The anatomy of a DQG certificate for FeH₆⁴⁻, (8e, 7o)

The model geometry is Oh, with these bond lengths in Å: each Fe–H 1.56. H is the Coulomb Hamiltonian of 8 electrons in the 7 natural orbitals of a ¹B₁g CASSCF/def2-SVP solution, with 14 inner orbitals (5 ag, 3 b₁u, 3 b₂u, 3 b₃u) kept full. This finite model is defined by its integrals in double precision, and its lower bounds say nothing about the continuum.

Orbitals (D2h labels; main atomic weights):
1 (b₁g): Fe 3d
2 (ag): σ(Fe–H); Fe 3d 51%, H2/H3/H5/H6 1s 48%
3 (ag): σ(Fe–H1, Fe–H4); Fe 3d 58%, H1/H4 1s 27%
4 (b₂g), 5 (b₃g): Fe 3d
6 (ag): σ*(Fe–H1, Fe–H4); Fe 3d 42%, H1/H4 1s 36%
7 (ag): σ*(Fe–H); H2/H3/H5/H6 1s 49%, Fe 3d 47%

The determinant Φ with occupations |2222000⟩ lies at −1264.1847 hartree. E is H's lowest singlet eigenvalue, in millihartree (mEh) from there, and −E will be called the correlation energy. Which spin and symmetry blocks of the D, Q and G conditions carry the lower bound, and which squares hold its slack?

Energy bounds are rounded outwards (lower ones down, upper ones up). The gaps and percentages that follow come from the printed numbers, except the channels' shares in Φ and Ψ, which are rounded to add up to 100%.

⟨H⟩ is linear in the one- and two-electron density matrices (the moments), so its minimum under conditions that every state obeys is a lower bound, here certified in interval arithmetic. The minimizing moments are called the optimum. With annihilators a, occupations n = a†a and their total N, ⟨B†B⟩ ≥ 0 for any linear combination B of monomials aa (D), a†a† (Q) or a†a (G). For aaa (T1) or a†aa (T2), the three-electron terms cancel in ⟨B†B + BB†⟩ ≥ 0. T2′ is ⟨B†B + CC†⟩ ≥ 0, where C is of type a†aa and B adds single annihilators to it. The moments are spin-invariant, and obey the sum rules ⟨X(N − 8)⟩ = ⟨XS_z⟩ = 0 for X = 1 or a†a. So the 8 electrons form 10 singlet and 18 triplet pairs, and the 6 holes 6 and 9. The singlet operators are P(p,q) = (a_p↑a_q↓ + a_q↑a_p↓)/√2, P(p,p) = a_p↑a_p↓ and C(p,q) = (a†_p↑a_q↑ + a†_p↓a_q↓)/√2, and the triplets are represented by R(p,q) = a_p↑a_q↑ and M(p,q) = a†_p↑a_q↓. Each condition thus splits into a singlet and a triplet channel, which are matrices with a row for each operator.

Full CI (115 ¹B₁g functions) gives a state Ψ with the leading weights |2221100⟩ 0.881, |2111111⟩ 0.028, |2201120⟩ 0.024, |2021102⟩ 0.020, |1222010⟩ 0.013, |1220210⟩ 0.013 and occupations 1.958, 1.919, 1.911, 1.003, 1.003, 0.118, 0.089. By symmetry Φ has no weight in it, so the correlation energy here includes a change of configuration. Another singlet lies only about 4.5 mEh higher, so an optimum may resemble a mixture of states more than Ψ. Ψ proves E ≤ −145.04 and is numerically exact, so a lower bound's gap to that is its own slack. DQG gives E ≥ −181.1 in 0.08 s, a gap of 36.06 mEh, or 25% of the correlation energy.

The multipliers found write H − L = Σ w B†B, with L the bound and w ≥ 0 in mEh, up to the sum rules and the spin average. So in Φ the squares add up to −L = 181.1 mEh. These are the largest, with the leading terms of each normalized B (all such details are uncertified).
block | terms of B that annihilate Φ | its other terms | w | ⟨B†B⟩ in Φ | product
G singlet Ag | 0.61 C(3,6) − 0.59 C(2,7) − 0.19 C(5,5) + … | 0.23 C(6,3) − 0.22 C(7,2) + 0.21 C(2,2) − 0.19 C(4,4) − 0.18 C(1,1) + … | 911 | 0.098 | 89.3
Q singlet Ag | 0.56 P†(1,1) + 0.50 P†(4,4) + 0.30 P†(2,7) + … | 0.50 P†(5,5) + … | 78.9 | 0.25 | 19.7
Q singlet Ag | 0.69 P†(2,2) + 0.51 P†(3,3) + 0.23 P†(3,6) + … | 0.19 P†(5,5) + 0.17 P†(7,7) + 0.15 P†(6,6) | 134 | 0.084 | 11.3
G singlet Ag | 0.63 C(2,6) − 0.58 C(3,7) − 0.27 C(3,2) + … | −0.17 C(4,4) + … | 169 | 0.057 | 9.63
That is 72% of the sum.

In Ψ they add up to the gap, and the bound would be exact if every B annihilated Ψ. These are the largest there.
block | terms of B that annihilate Φ | its other terms | w | ⟨B†B⟩ in Ψ | product
G singlet B₁g | 0.78 C(1,6) − 0.47 C(3,1) − 0.25 C(4,5) + … | −0.25 C(5,4) + 0.16 C(6,1) | 88.1 | 0.061 | 5.37
G singlet Ag | 0.61 C(3,6) − 0.59 C(2,7) − 0.19 C(5,5) + … | 0.23 C(6,3) − 0.22 C(7,2) + 0.21 C(2,2) − 0.19 C(4,4) − 0.18 C(1,1) + … | 911 | 0.0052 | 4.74
G singlet B₃g | 0.65 C(5,7) + 0.41 C(2,5) − 0.39 C(5,6) + … | 0.10 C(5,3) + 0.10 C(5,2) | 85.8 | 0.040 | 3.43
G singlet B₂g | 0.65 C(4,7) + 0.41 C(2,4) + 0.39 C(4,6) + … | 0.24 C(5,1) + 0.16 C(7,4) + 0.08 C(6,4) | 85.8 | 0.040 | 3.43
That is 47% of the sum.

Each channel's share of those two sums, over all its squares before rounding, and the bound without it:
channel | rows | in Φ | in Ψ | E ≥ without it | factor on the gap
D singlet | 28 | 3% | 5% | −184.1 | ×1.08
D triplet | 21 | < 1% | < 1% | −181.1 | ×1.00
Q singlet | 28 | 20% | 9% | −208.2 | ×1.75
Q triplet | 21 | 2% | 4% | −188.5 | ×1.21
G singlet | 49 | 66% | 66% | −539 | ×10.9
G triplet | 49 | 9% | 16% | −187.0 | ×1.16

Without the G singlet, the optimum violates G, for example on orbitals 2 [σ(Fe–H)], 3 [σ(Fe–H1, Fe–H4)], 6 [σ*(Fe–H1, Fe–H4)] and 7 [σ*(Fe–H)]. Take B₁ = a†₆↓a₃↓, B₂ = a†₃↑a₆↑ and B₃ = a†₂↑a₇↑.
rounded mean of | Ψ | optimum
B₁†B₁ = n₃↓(1−n₆↓) = n₃↓ − n₃↓n₆↓ | 0.937 | 0.651
B₂†B₂ = (1−n₃↑)n₆↑ = n₆↑ − n₃↑n₆↑ | 0.041 | 0.120
B₃†B₃ = (1−n₂↑)n₇↑ = n₇↑ − n₂↑n₇↑ | 0.038 | 0.105
B₁†B₂ = a†₃↓a₆↓a†₃↑a₆↑ = a†₃↑a†₃↓a₆↓a₆↑ | −0.153 | −0.329
B₁†B₃ = a†₃↓a₆↓a†₂↑a₇↑ = −a†₂↑a†₃↓a₇↑a₆↓ | 0.096 | 0.333
B₂†B₃ = a†₆↑a₃↑a†₂↑a₇↑ = −a†₂↑a†₆↑a₇↑a₃↑ | −0.030 | 0.084
For B = B₁ + B₂ − B₃, the last column gives ⟨B†B⟩ = 0.651 + 0.120 + 0.105 − 2×0.329 − 2×0.333 − 2×0.084 = −0.616, against 0.578 in Ψ.

Without the Q singlet, the optimum violates Q, for example on orbitals 1, 4 [Fe 3d]. Take B₁ = a†₄↑a†₄↓ and B₂ = a†₁↑a†₁↓.
rounded mean of | Ψ | optimum
B₁†B₁ = (1−n₄↑)(1−n₄↓) = 1 − n₄↑ − n₄↓ + n₄↑n₄↓ | 0.018 | 0.042
B₂†B₂ = (1−n₁↑)(1−n₁↓) = 1 − n₁↑ − n₁↓ + n₁↑n₁↓ | 0.002 | 0.016
B₁†B₂ = a₄↓a₄↑a†₁↑a†₁↓ = a†₁↑a†₁↓a₄↓a₄↑ | 0.000 | −0.160
In the last column the cross term's size exceeds the Cauchy–Schwarz limit √(0.042×0.016) = 0.026. For B = B₁ + B₂, ⟨B†B⟩ = 0.042 + 0.016 − 2×0.160 = −0.262, against 0.020 in Ψ.

Without the Q triplet, the optimum violates Q, for example on orbitals 1 [Fe 3d], 2 [σ(Fe–H)] and 4, 5 [Fe 3d]. Take B₁ = a†₁↑a†₂↑ and B₂ = a†₄↑a†₅↑.
rounded mean of | Ψ | optimum
B₁†B₁ = (1−n₁↑)(1−n₂↑) = 1 − n₁↑ − n₂↑ + n₁↑n₂↑ | 0.001 | 0.035
B₂†B₂ = (1−n₄↑)(1−n₅↑) = 1 − n₄↑ − n₅↑ + n₄↑n₅↑ | 0.001 | 0.003
B₁†B₂ = a₂↑a₁↑a†₄↑a†₅↑ = a†₄↑a†₅↑a₂↑a₁↑ | 0.000 | 0.070
In the last column the cross term's size exceeds the Cauchy–Schwarz limit √(0.035×0.003) = 0.010. For B = B₁ − B₂, ⟨B†B⟩ = 0.035 + 0.003 − 2×0.070 = −0.102, against 0.002 in Ψ.

Without the G triplet, the optimum violates G, for example on orbitals 1, 4, 5 [Fe 3d] and 7 [σ*(Fe–H)]. Take B₁ = a†₄↑a₅↓, B₂ = a†₅↑a₄↓ and B₃ = a†₁↑a₇↓.
rounded mean of | Ψ | optimum
B₁†B₁ = (1−n₄↑)n₅↓ = n₅↓ − n₄↑n₅↓ | 0.018 | 0.148
B₂†B₂ = n₄↓(1−n₅↑) = n₄↓ − n₄↓n₅↑ | 0.018 | 0.148
B₃†B₃ = (1−n₁↑)n₇↓ = n₇↓ − n₁↑n₇↓ | 0.002 | 0.056
B₁†B₂ = a†₅↓a₄↑a†₅↑a₄↓ = −a†₅↑a†₅↓a₄↓a₄↑ | −0.012 | 0.031
B₁†B₃ = a†₅↓a₄↑a†₁↑a₇↓ = −a†₁↑a†₅↓a₇↓a₄↑ | 0.000 | −0.096
B₂†B₃ = a†₄↓a₅↑a†₁↑a₇↓ = −a†₁↑a†₄↓a₇↓a₅↑ | 0.000 | 0.096
For B = B₁ − B₂ + 2B₃, the last column gives ⟨B†B⟩ = 0.148 + 0.148 + 4×0.056 − 2×0.031 − 4×0.096 − 4×0.096 = −0.310, against 0.068 in Ψ.

Without the D singlet, the optimum violates D, for example on orbitals 1 [Fe 3d], 3 [σ(Fe–H1, Fe–H4)] and 6 [σ*(Fe–H1, Fe–H4)]. Take B₁ = a₃↓a₃↑, B₂ = a₁↓a₁↑ and B₃ = a₆↓a₆↑.
rounded mean of | Ψ | optimum
B₁†B₁ = n₃↑n₃↓ | 0.938 | 0.927
B₂†B₂ = n₁↑n₁↓ | 0.960 | 0.577
B₃†B₃ = n₆↑n₆↓ | 0.030 | 0.040
B₁†B₂ = a†₃↑a†₃↓a₁↓a₁↑ | 0.005 | 0.019
B₁†B₃ = a†₃↑a†₃↓a₆↓a₆↑ | −0.153 | −0.192
B₂†B₃ = a†₁↑a†₁↓a₆↓a₆↑ | −0.027 | −0.083
For B = B₁ + B₂ + 5B₃, the last column gives ⟨B†B⟩ = 0.927 + 0.577 + 25×0.040 + 2×0.019 − 10×0.192 − 10×0.083 = −0.208, against 0.858 in Ψ.

Dropping a single symmetry block of G gives these lower bounds, and factors on the gap.
symmetry | rows | singlet | triplet
Ag | 19 | −524 (×10.5) | −185.3 (×1.12)
B₁g | 10 | −195.0 (×1.39) | −182.5 (×1.04)
B₂g | 10 | −194.4 (×1.37) | −182.0 (×1.02)
B₃g | 10 | −194.4 (×1.37) | −182.0 (×1.02)

Adding three-index channels to DQG, one at a time:
added | rows | E ≥ | gap closed | seconds
T1 doublet | 112 | −169.6 | 32% | 0.1
T1 quartet | 35 | −178.7 | 6.7% | 0.09
T2′ doublet | 350 | −151.11 | 83% | 0.6
T2′ quartet | 147 | −164.05 | 47% | 0.2
all four | 644 | −150.32 | 85% | 0.8